Is there a complete gap above band 1 of a body-centred tetragonal lattice with space group I4̄2m?

An atom in the infinite continuum has H = −∇² + V with

V = −2 (cos x cos z + cos y cos z) + 1.5 sin x sin y sin 2z.

The coordinates are the phases bᵢ·r of the conventional cell's reciprocal basis, so ∇² = ∂x² + ∂y² + 0.75∂z², with energies in units of ħ²b₁²/2m. Reciprocal vectors G = (h, j, l) have integer entries with h + j + l even, and |G|² = h² + j² + 0.75l². Bound Δ = min E₂(k) − max E₁(k), over the whole Brillouin zone of the primitive cell.

Bounds are rounded outwards (lower ones down, upper ones up), and squared distances are rounded up. Percentages and bounds on Δ come from the printed numbers, unless marked “before rounding” or “by slope”.

Term by term V ≥ −(2×2 + 1.5×1) = −5.5, and subdividing the cell proves V ≥ v = −4.01. Treated as separate oscillators (uncertified), the wells give Δ ≈ 2.0.

well at (in units of π) | per primitive cell | V | curvatures κ | quanta √(2κ) | lowest level
(0, 0, 0) | 1 | −4.00 | 2.00, 2.00, 3.00 | 2.00, 2.00, 2.45 | −0.78

Symmetry and time reversal leave 1/16 of the zone, a polyhedron with corners Γ = (0, 0, 0), (1/2, 1/2, 0), (1/2, 1/2, 1/2), (0, 0, 1), (7/8, 0, 0), (1/8, 0, 1), (7/8, 1/8, 0) and (1/8, 1/8, 1), where |k|² ≤ 25/32. Plane waves up to a cutoff give upper bounds. On the rest H(k) ≥ d(G) = (|G| − |k|max)² − 4.01. If every d exceeds 0.5, subtracting Σ V|G⟩⟨G|V/(d − 0.5) over them (Schur) gives a lower matrix, whose levels below 0.5 are lower bounds at every k. Where a coarse search puts the edges, the two matrices give:

G² up to | waves | least d | E₁ at (0, 0, 1) | E₂ at (1/2, 1/2, 0)
5 | 27 | (√5.75 − 0.884)² − 4.01 ≈ −1.7 | ≤ −0.97, no lower bound | ≤ 0.27, no lower bound
8 | 63 | (√9.75 − 0.884)² − 4.01 ≈ 1.0 | [−1.23, −1.11] | [−0.17, 0.03]
14 | 145 | (√15.75 − 0.884)² − 4.01 ≈ 5.5 | [−1.1406, −1.1371] | [0.0062, 0.0089]
23.75 | 305 | (√25.75 − 0.884)² − 4.01 ≈ 13.5 | [−1.13881, −1.13877] | [0.00770, 0.00772]

With 305 waves, the symmetry points and corners show that Δ ≤ 0.01 + 1.14 = 1.15:

k | levels for V = 0 | E₁ | E₂
Γ | 0, 7/4 (×8) | [−1.23, −1.22] | [0.41, 0.42]
(1/2, 0, 1/2) | 7/16 (×2) | [−1.17, −1.16] | [0.08, 0.09]
(1/2, 1/2, 0) | 1/2 (×2) | [−1.16, −1.15] | [0.00, 0.01]
(1/2, 1/2, 1/2) | 11/16 (×4) | [−1.16, −1.15] | [0.13, 0.14]
(0, 0, 1) | 3/4 (×2) | [−1.14, −1.13] | [0.23, 0.24]
(7/8, 0, 0) | 0.77 (×3) | [−1.15, −1.14] | [0.20, 0.21]
(7/8, 1/8, 0) | 25/32 (×4) | [−1.15, −1.14] | [0.18, 0.19]

In between, use that H(k) − |k|² is affine in k. Cut the domain into five cells and freeze the lowest state of each centre. Its energy is at least E₁ and convex in k, so the corners prove E₁ ≤ −0.78:

corners | top Ritz value there
Γ, (0, 0, 1), (1/8, 0, 1), (1/8, 1/8, 1) | −0.79, −1.07, −1.07, −1.06
Γ, (1/2, 1/2, 0), (1/2, 1/2, 1/2), (7/8, 1/8, 0) | −0.90, −1.09, −0.99, −0.93
Γ, (1/2, 1/2, 1/2), (1/8, 0, 1), (1/8, 1/8, 1) | −0.87, −0.93, −0.99, −1.02
Γ, (1/2, 1/2, 1/2), (7/8, 0, 0), (1/8, 0, 1) | −0.96, −0.97, −0.78, −0.79
Γ, (1/2, 1/2, 1/2), (7/8, 0, 0), (7/8, 1/8, 0) | −0.86, −0.93, −0.99, −1.02

For E₂, cut the domain afresh, and in each cell add to the lower matrix a large multiple of the projector on the centre's lowest state. That has rank one, so the least eigenvalue μ is still at most E₂. For any point c, μ − |k − c|² is concave in k, so its least value at the corners bounds the whole cell. With rounded entries this gives E₂ ≥ −0.34:

corners | μ there | c | squared distance to c | least difference
Γ, (0, 0, 1), (1/8, 0, 1), (1/8, 1/8, 1) | 0.38, 0.21, 0.19, 0.18 | (0.08, 0.08, 0.63) | 0.32, 0.12, 0.12, 0.11 | 0.06
Γ, (1/2, 1/2, 0), (1/2, 1/2, 1/2), (7/8, 1/8, 0) | 0.17, −0.04, 0.07, 0.05 | (0.48, 0.23, 0.1) | 0.30, 0.09, 0.20, 0.18 | −0.13
Γ, (1/2, 1/2, 1/2), (1/8, 0, 1), (1/8, 1/8, 1) | 0.31, −0.04, 0.16, 0.18 | (0.33, 0.29, 0.56) | 0.43, 0.08, 0.28, 0.22 | −0.12
Γ, (1/2, 1/2, 1/2), (7/8, 0, 0), (1/8, 0, 1) | 0.26, −0.01, −0.05, 0.04 | (0.53, 0, 0.47) | 0.45, 0.26, 0.29, 0.38 | −0.34
Γ, (1/2, 1/2, 1/2), (7/8, 0, 0), (7/8, 1/8, 0) | 0.13, 0.02, 0.08, 0.10 | (0.47, 0.19, 0.19) | 0.29, 0.17, 0.23, 0.20 | −0.16

Conversely, E₁ ≥ −1.13881 at (0, 0, 1) and E₂ ≤ 0.00772 at (1/2, 1/2, 0), so Δ ≤ 1.14653. The slack is the distance to that, as a share of its size. Now bisect the worst cell repeatedly, each half keeping its parent's bound if that is better. Here the corner values and distances aren't rounded. For comparison, the last column uses only that √(E + 4.01) has slope at most 1 in k, with at least as many cells.

cells | max E₁ ≤ | min E₂ ≥ | Δ ≥ | slack | time | Δ ≥, by slope
5 + 5 | −0.78 | −0.34 | 0.44 | 62% | 1.3 s | −3.51
8 + 8 | −0.87 | −0.15 | 0.72 | 37% | 2.5 s | −3.08
40 + 40 | −1.03 | −0.03 | 1.00 | 13% | 16 s | −1.28
200 + 200 | −1.118 | 0.007 | 1.125 | 1.9% | 72 s | −0.17
800 + 200 | −1.13822 | 0.00770 | 1.14592 | 0.053% | 99 s | 0.42

So 1.14592 ≤ Δ ≤ 1.14653, and the gap is complete. Before rounding, the cutoff's uncertainty in the two levels behind the upper bound makes up 6.4% of this interval. Discarding the cells whose bounds rule them out puts the minimum within 0.014 of (1/2, 1/2, 0), up to symmetry. The oscillator estimate is about 1.7 times the gap.

The same proof at other depths gives:

V scaled by | max E₁ | min E₂ | Δ
0.25 | [0.45, 0.47] | [0.47, 0.48] | [0.00, 0.03]
0.5 | [−0.01, 0.01] | [0.38, 0.39] | [0.37, 0.40]
0.75 | [−0.55, −0.53] | [0.23, 0.24] | [0.76, 0.79]
1 | [−1.13881, −1.13822] | [0.00770, 0.00772] | [1.14592, 1.14653]